A strict-correlation bound on the ground state of three electrons hopping on 9 sites of a square lattice

A finite lattice model has three spin-½ electrons, at most two per site. The sites are A (0,0), B (1,0), C (1,1), D (0,2), E (1,2), F (2,2), G (3,2), H (4,2), J (2,3):

  A B
    C
  D E F G H
      J

The screened pair energy 120 exp(−r/2)/r is rounded to w = 73, 42, 22, 18, 10, 9, 8, 5, 4, 3 at squared distances r² = 1, 2, 4, 5, 8, 9, 10, 13, 16, 20. A pair on one site has w = 110. An attraction −w to each of D and J (−110 on the site itself) gives the rounded site energies v = A −27, B −26, C −60, D −128, E −115, F −95, G −51, H −22, J −128. With n_i counting the particles on site i, the Hamiltonian is Ĥ = T + Σ v_i n_i + W, where W is the total repulsion and T hops with amplitude −t = −30 along the bonds AB, BC, CE, DE, EF, FG, FJ, GH. E₀ is its lowest eigenvalue.

Bounds are rounded outwards (lower ones down, upper ones up). Gaps come from the printed numbers.

The pair energies are
    A   B   C   D   E   F   G   H   J
A 110  73  42  22  18  10   5   3   5
B     110  73  18  22  18  10   5   8
C         110  42  73  42  18   8  18
D             110  73  22   9   4  18
E                 110  73  22   9  42
F                     110  73  22  73
G                         110  73  42
H                             110  18
J                                 110

Upper bounds. Without hopping, a best configuration (list of occupied sites) is ADJ, with repulsion 22 + 5 + 18 = 45 and site energy −283, so E₀ ≤ −238. A trial vector from diagonalizing 324 states of least |S_z| gives E₀ ≤ −335.20, with ⟨n⟩ = A 0.02, B 0.06, C 0.15, D 0.90, E 0.47, F 0.42, G 0.13, H 0.03, J 0.82. Gaps are relative to the 97.20 that hopping gains.

Lower bounds. For any potential u, Ĥ = (T + Σ (v_i + u_i) n_i) + (W − Σ u_i n_i). The first part describes free fermions, and is at least the sum of its lowest filled levels, which are rounded down here. The second is classical, and is at least its minimum over the 156 configurations.
1. Take u = 0. The filled levels sum to −2·167.85 − 143.30 = −479.00. The classical minimum is 26, at AHJ. So E₀ ≥ −453.00 (gap 121%).
2. Take u = −v, which leaves bare hopping. The filled levels sum to −2·63.36 − 44.90 = −171.62. The classical minimum is 45 − 283 = −238, at ADJ (tied with BDJ, CDJ, DDJ, DEJ, DFJ, DGJ, DHJ and DJJ). So E₀ ≥ −409.62 (gap 77%).
3. Take the mean field of the trial occupations, Σ_{j≠i} w_ij ⟨n_j⟩ + 55⟨n_i⟩, rounded and shifted: u = (4, 13, 76, 72, 127, 110, 51, 0, 76). The filled levels sum to −2·74.76 − 64.06 = −213.58. The classical minimum is 106 − 258 = −152, at CDF. So E₀ ≥ −365.58 (gap 31%).
4. Maximize over u, which is Kohn–Sham theory with the strictly correlated functional, and round: u = (0, 7, 54, 68, 109, 89, 40, 4, 69). The filled levels sum to −2·85.42 − 71.69 = −242.53. The classical minimum is 65 − 178 = −113, at AEJ (tied with BEJ, CDJ, DEG, DEJ, DFH, DFJ and EHJ). So E₀ ≥ −355.53 (gap 21%).

Before u is rounded, mixtures of the free ground states and of the classical minima share one density, A 0.02, B 0.06, C 0.12, D 0.89, E 0.44, F 0.44, G 0.12, H 0.03, J 0.88 (uncertified). The determinant of the filled levels is itself a trial state, with energy at most −325.6. The gap of 20.33 has two sources: the trial vector lies 6.33 above step 4's sum of levels and 14.00 above its classical minimum. Eight of the vector's likeliest configurations are
configuration | repulsion W | Σu | W − Σu above its minimum | probability
DEJ | 73 + 18 + 42 = 133 | 246 | 0 | 0.196
DFJ | 22 + 18 + 73 = 113 | 226 | 0 | 0.162
CDJ | 42 + 18 + 18 = 78 | 191 | 0 | 0.080
DGJ | 9 + 18 + 42 = 69 | 177 | 5 | 0.056
DDJ | 110 + 18 + 18 = 146 | 205 | 54 | 0.051
DEF | 73 + 22 + 73 = 168 | 266 | 15 | 0.050
DJJ | 18 + 18 + 110 = 146 | 206 | 53 | 0.037
EEJ | 110 + 42 + 42 = 194 | 287 | 20 | 0.036

Changing the hopping, with u optimized anew and each gap relative to that hopping's gain:
t | E₀ ≥, with u = 0 | E₀ ≥, best u | E₀ ≤ | gap
2 | −358.8 | −245.72 | −242.68 | 65%
5 | −362.5 | −257.29 | −250.21 | 58%
15 | −391.1 | −295.87 | −279.55 | 39%
30 | −453.0 | −355.53 | −335.20 | 21%
50 | −547.1 | −450.87 | −426.21 | 13%
200 | −1363.3 | −1288.45 | −1256.30 | 3.2%